Linear HeHHe⁴⁺ along a magnetic field of 4.7e9 T

Nuclei of charges 2, 1 and 2 are fixed on the z axis at −0.3, 0 and 0.3, at distances r₁, r₂ and r₃ from the electron. In atomic units the nonrelativistic electron has H = ½(p + A)² − 10000 − 2/r₁ − 1/r₂ − 2/r₃, with A = 10000(−y, x, 0), so B = 20000, and the lowest Landau level is at 0. In the 3D continuum, enclose E, the lowest level with L_z = −1.

Bounds, including those on constants and percentages, are rounded outwards (lower ones down, upper ones up), as are the least and greatest depths. Gaps and percentages come from the printed numbers.

A share 0.018 of p²/2 holds the united charge's level n = 2 at −3.125/0.018, and lowers the Landau level by 20000(1 − √0.982) ≈ 181, so E ≥ −355.

The Landau level n costs 20000n. Let Vₙ(z) be the attraction's element between levels 0 and n. A unit charge at the origin has V₀ = 100·[(1 − 2ζ²)g + 2ζ]/2, with ζ = 100·|z| and g = √π exp(ζ²) erfc ζ. That peaks at ½√(10000π) ≤ 88.7, where (Vₙ/V₀)² = 1/8, 3/64 and 25/1024 for n = 1, 2, 3, and falls as 1/|z| − 0.0001/|z|³. On n ≥ 1, a computed matrix norm gives 1/r ≤ 0.73n√B, so the attraction uses at most 5·0.73/√20000 ≤ 0.026 of those levels' cost. Completing the square on them puts E between the lowest levels of the 1D wells V₀ (of all the nuclei) and
  W = V₀ + Y/0.974,  Y = Σ Vₙχₙ over all n ≥ 1.
Freezing z gives χₙ = Vₙ/(20000n), and Schur's test allows the smoothed χₙ = (20000n + ½p_z²)⁻¹Vₙ. The table's Y is summed from unrounded Vₙ.
z | axial attraction | V₀ | V₁ | V₂ | frozen Y | smoothed Y
0 | ∞ | 102 | 31.3 | 19 | 0.066 | 0.048
0.15 | 24.4 | 24.4 | 0.0632 | 4.9e-4 | 2.0e-7 | 2.0e-7
0.3 | ∞ | 184 | 62.7 | 38 | 0.26 | 0.19
0.3025 | 807 | 176 | 55.3 | 32 | 0.19 | 0.15
0.305 | 407 | 161 | 43.4 | 22 | 0.11 | 0.10
0.31 | 207 | 131 | 24.6 | 9.3 | 0.033 | 0.037
0.32 | 106 | 89.5 | 8.44 | 1.8 | 0.0036 | 0.0047
0.35 | 45.9 | 44.5 | 0.963 | 0.058 | 4.6e-5 | 5.2e-5
0.5 | 14.5 | 14.5 | 0.0183 | 8.0e-5 | 1.7e-8 | 1.7e-8

The nodes of u″ = −q²u, q² = 2(depth + ε), count the levels below ε. Take ε = −63.5 with the frozen W's greatest depth in each step, and ε = −33.1 with V₀'s least. Start from u′(0) = 0, by symmetry, and carry q and u′/u unrounded.
z | greatest | q | final u′/u | least | q | final u′/u
0 to 0.03 | 103 | 8.89 | −2.43 | 43.7 | 4.60 | −0.640
0.03 to 0.17 | 43.9 | 6.26i | 2.73 | 24 | 4.27i | 1.79
0.17 to 0.24 | 40.4 | 6.80i | 4.87 | 25.3 | 3.95i | 2.54
0.24 to 0.27 | 68 | 3.00 | 4.01 | 40.3 | 3.79 | 1.96
0.27 to 0.286 | 112 | 9.85 | 2.30 | 67.7 | 8.32 | 0.818
0.286 to 0.296 | 168 | 14.5 | 0.191 | 111 | 12.5 | −0.742
0.296 to 0.307 | 185 | 15.6 | −2.50 | 148 | 15.2 | −3.32
0.307 to 0.32 | 149 | 13.1 | −4.91 | 89.3 | 10.6 | −5.01
0.32 to 0.34 | 89.6 | 7.22 | −6.61 | 53.2 | 6.34 | −6.47
0.34 to 0.38 | 53.5 | 4.47i | −7.89 | 30.1 | 2.45i | −8.40
Beyond 0.38 the depths 30.3 and 0 add a node if u′/u < −8.15 and −8.14. With 0 and 1 nodes in z > 0, −63.5 ≤ E ≤ −33.1.

With fine steps, and χ₁ to χ_N smoothed and used in the trial f(z)(|0⟩ + Σχₙ|n⟩):
N | lower | upper | gap/binding | seconds
0 | −46.121 | −46.104 | 0.037% | 0.8
1 | −46.1191 | −46.1135 | 0.012% | 0.8
3 | −46.1189 | −46.1151 | 0.0082% | 0.8
10 | −46.1189 | −46.1154 | 0.0076% | 0.8
40 | −46.1189 | −46.1155 | 0.0074% | 0.8
Relative gaps use the electron's binding energy at the best upper bound, 46.1155, or about 1250 eV. The adiabatic approximation, which keeps V₀ alone, has its level between −46.1070 and −46.1041. So the fine steps account for a gap of at most 0.0063%, and that approximation misses between 0.018% and 0.033% of the binding. The binding energy is overstated 7.7 times by the shared kinetic energy.

The adiabatic state has ⟨V₀⟩ ≈ 56.3 and √⟨z²⟩ ≈ 0.282 (uncertified), and rms distance from the axis √(4/20000) ≈ 0.0141.

At spacing R the nuclei repel with 6/R:
R | E from | to | total from | to
0.075 | −88.616 | −88.610 | −8.616 | −8.610
0.15 | −64.192 | −64.187 | −24.192 | −24.187
0.225 | −52.341 | −52.337 | −25.675 | −25.670
0.3 | −46.119 | −46.115 | −26.119 | −26.115
0.45 | −41.155 | −41.151 | −27.822 | −27.817
0.6 | −39.611 | −39.607 | −29.611 | −29.607
1.2 | −37.842 | −37.838 | −32.842 | −32.838
These points don't bracket a minimum. A lone He⁺ with L_z = −1 has its lowest level between −36.167 and −36.163, below every total here.